The terms of spin 3/2 of h⁵ with Coulomb repulsion on a sphere: a test of Hund's first rule by pair counting

Five electrons occupy the 22 states of one l = 5 shell, without spin–orbit coupling. With n_λ the number of pairs of orbital angular momentum λ,
H = 100 n₀ + 24 n₁ + 26 n₂ + n₃ + 4 n₄ − 11 n₅ − 5 n₆ − 16 n₇ − 5 n₈ − 14 n₉ + 21 n₁₀,
scaled and rounded from Coulomb repulsion on a sphere's surface, less its monopole part. Bound E, the lowest of the 194 terms of spin 3/2, and compare it with the term that Hund's rules pick.

Bounds are rounded outwards (lower ones down, upper ones up), and the distance to Hund's term up. Gaps and percentages come from the printed numbers.

Hund's term ⁶U occurs once and contains the determinant with m = 5, 4, 3, 2, 1 up. That has n₃ ≈ 0.408, n₅ = 4/3, n₇ ≈ 2.89 and n₉ ≈ 5.37, so, from the unrounded numbers, E(⁶U) ≈ −135.66. Likewise m = 5, 4, 3, 2 up and m = 5 down is a ⁴Y state with n₅ = 7/13, n₇ ≈ 1.84, n₈ = 25/38, n₉ = 87/17 and n₁₀ = 35/19, so, from the unrounded numbers, E ≤ −71.6.

Minimizing ⟨H⟩ over mean n_λ ≥ 0, under conditions that every state obeys, bounds E from below. Of the 10 pairs, spin 3/2 makes Y = n₁ + n₃ + n₅ + n₇ + n₉ = S(S + 1)/2 + 3·5·3/8 = 15/2 triplets. So E ≥ −132.5, at n₆ = 5/2 and n₇ = 15/2. The squares of the charge and spin multipoles of rank k ≤ 10 can't be negative: G_k = 5 + 2 Σ R_k n_λ ≥ 0 and G′_k = 15 + 2 (Σ_(λ odd) − 3 Σ_(λ even)) R_k n_λ ≥ 0, with the 6j symbol R_k = 11(−1)^λ{5 5 λ; 5 5 k}. With v particles unpaired (the seniority), the quasi-spin Casimir gives n₀ = (5 − v)(19 − v)/44. The levels divide into 13 with v = 3 and 181 with v = 5, so n₀ ≤ 8/11.

Each step imposes the violated condition that raises the bound most. Bounds come from the unrounded minima.
1. G₂ = 5 + (390 n₀ + 351 n₁ + 277 n₂ + 176 n₃ + 60 n₄ − 55 n₅ − 149 n₆ − 198 n₇ − 174 n₈ − 45 n₉ + 225 n₁₀)/195 is −4.53 there. Imposing G₂ ≥ 0 gives E ≥ −121.0, at n₆ = 5/2, n₇ ≈ 1.732 and n₉ ≈ 5.768. In its place, G₆ (which was −1.0) would give no gain.
2. G₅ = 5 − (156 n₀ + 78 n₁ − 22 n₂ − 72 n₃ − 40 n₄ + 33 n₅ + 59 n₆ − 6 n₇ − 66 n₈ + 45 n₉ − 9 n₁₀)/78 is −0.0855 there. Imposing G₅ ≥ 0 gives E ≥ −121.0, at n₆ = 171/70, n₇ ≈ 1.72, n₈ = 2/35 and n₉ ≈ 5.78.
Now all 21 hold. The linear program's multipliers give a certificate, in which no term after the first is negative in this sector. Using Σ n_λ = 10,
H = −28785/238 + (11629/119) n₀ + (3873/119) n₁ + (2952/119) n₂ + (4133/357) n₃ + (2069/357) n₄ + (1109/357) n₅ + (144/7) n₁₀ + (325/119) G₂ + (26/119) G₅ − (1249/119) (Y − 15/2) ≥ −28785/238.

The best S = 3/2 vector in 226 determinants, with n_λ ≈ 0, 0.001, 0.13, 0.26, 0.52, 0.76, 0.91, 1.96, 0.90, 4.52, 0.03, gives E ≤ −105.6. Its excess of 15.4 over −121.0 comes from the certificate's terms (multiplier times value in the unrounded state), led by (2952/119)·0.134 for n₂ (22%), (2069/357)·0.524 for n₄ (20%), (4133/357)·0.255 for n₃ (19%), (1109/357)·0.764 for n₅ (15%) and (325/119)·0.864 for G₂ (15%). The linear program (4 ms) leaves a gap of 51% of 30.1, that vector's distance to ⁶U. For O cubic in the fermion operators, O†O + OO† ≥ 0 has no three-body part. These T1 and T2 conditions (0.2 s) raise the bound to −114.4 (gap 29%).
So 21.2 ≤ E − E(⁶U) ≤ 30.1, with the lower bound from the run with T1 and T2, whose own certificate isn't printed. The terms of spin 3/2 obey Hund's first rule, as the sum rules already show.

Lower and upper bounds on the lowest term of each spin, measured from ⁶U:
S | how many | linear program | + T1, T2 | at most
5/2 | 32 | −10.1 | −4.7 | 0.0
3/2 | 194 | 14.6 | 21.2 | 30.1
1/2 | 313 | 30.3 | 38.6 | 49.7
The ground state has S = 5/2, and a change of spin costs at least 21.2.